Quantum Max Cut on a graph with 6 vertices and 8 edges

On 6 qubits, hᵢⱼ = (1 − SWAPᵢⱼ)/2 projects on a singlet. Bound the top eigenvalue λ of Σ hᵢⱼ over the 8 edges 1–2, 2–3, 2–5, 2–6, 3–4, 4–5, 4–6, 5–6.

Bounds are rounded outwards (lower ones down, upper ones up). Percentages come from the printed bounds, and the share of λ that the matching achieves is rounded down.

Any state's score bounds λ from below. A maximum cut, {1,3,5,6} | {2,4}, misses 5–6, and scores 7/2 as a product state. Singlets on the matching 1–2, 3–4, 5–6 leave 1/4 on the other edges, and score 3 + 5/4 = 4.25.

From above, a star of d edges has Σh ≤ (d+1)/2, so the positive parts of 2⟨h⟩ − 1 form a fractional matching. Its dual, yᵢ + yⱼ ≥ 1 with y = 1 on {2,4,5} (0 elsewhere), gives λ ≤ (8 + 3)/2 = 5.5.

Squares of Hermitian operators are nonnegative, and expand by h² = h and {hᵢⱼ, hᵢₖ} = (hᵢⱼ + hᵢₖ − hⱼₖ)/2.
  (9 − 5h₁₂ − 4h₂₃ − 3(h₂₅ + h₂₆))² = 81 − 40h₁₂ − 34h₂₃ − 27(h₂₅ + h₂₆) − 10h₁₃ − 7.5(h₁₅ + h₁₆) − 6(h₃₅ + h₃₆) − 4.5h₅₆, weight 21
  (4 − 2h₂₃ − 3h₃₄)² = 16 − 9h₂₃ − 12h₃₄ − 3h₂₄, weight 14
  (7 − 5h₃₄ − 3(h₄₅ + h₄₆))² = 49 − 30h₃₄ − 21(h₄₅ + h₄₆) − 7.5(h₃₅ + h₃₆) − 4.5h₅₆, weight 22
  (3 − 2(h₂₅ + h₂₆ + h₅₆))² = 9 − 6(h₂₅ + h₂₆ + h₅₆), weight 45
  (3 − 2(h₄₅ + h₄₆ + h₅₆))² = 9 − 6(h₄₅ + h₄₆ + h₅₆), weight 63
The weighted sum is ≥ 0, with constant 21×81 + 14×16 + 22×49 + 45×9 + 63×9 = 3975. Dropping non-edges, each coefficient of −h should reach 840:
  1–2: 21×40 = 840
  2–3: 21×34 + 14×9 = 840
  2–5, 2–6: 21×27 + 45×6 = 837, short by 3 each
  3–4: 14×12 + 22×30 = 828, short by 12
  4–5, 4–6: 22×21 + 63×6 = 840
  5–6: 21×4.5 + 22×4.5 + 45×6 + 63×6 = 841.5
Since h ≤ 1, λ ≤ (3975 + 18)/840 < 4.7536.

Diagonalization certifies 4.47299 ≤ λ ≤ 4.47300. Measured from the lower end, the stars are 23% off and these squares 6.3%. At level k of a hierarchy, a semidefinite program finds the best sum of squares of degree-k polynomials in Paulis or swaps:
  Pauli level 1 (11 moments): λ ≤ 6.5001, 45% off
  swap level 1 (38 moments): λ ≤ 4.4931, 0.45% off
  Pauli level 2 (38 moments): λ ≤ 4.4770, 0.090% off
  swap level 2 (47 moments, 0.1 s): λ ≤ 4.47300, <0.001% off

Uncertified ⟨h⟩ at swap level 1 (in brackets, the top eigenstate), for one edge of each symmetry class: 0.65 (0.62) on 1–2, 0.61 (0.62) on 2–3, 0.57 (0.62) on 2–5, 0.74 (0.66) on 3–4, 0.59 (0.66) on 4–5, 0.17 (0.00) on 5–6.

Total spin 3 scores 0. For each lower total spin S, the top eigenvalue, and its bound from swap level 1 with ⟨hS²⟩ = S(S+1)⟨h⟩ imposed:
  S = 2, irrep [5,1], dimension 6 − 1 = 5: x/2 ≈ 2.757, where x³ − 10x² + 28x − 18 = 0; bound 2.758
  S = 1, irrep [4,2], dimension 15 − 6 = 9: x/2 ≈ 4.473, where x³ − 18x² + 100x − 170 = 0; bound 4.473
  S = 0, irrep [3,3], dimension 20 − 15 = 5: x/2 ≈ 4.366, where x² − 14x + 46 = 0; bound 4.367
Only S = 1 has a bound reaching λ.

By the printed squares alone, the matching achieves 4.25/4.7536 ≥ 89.4% of λ.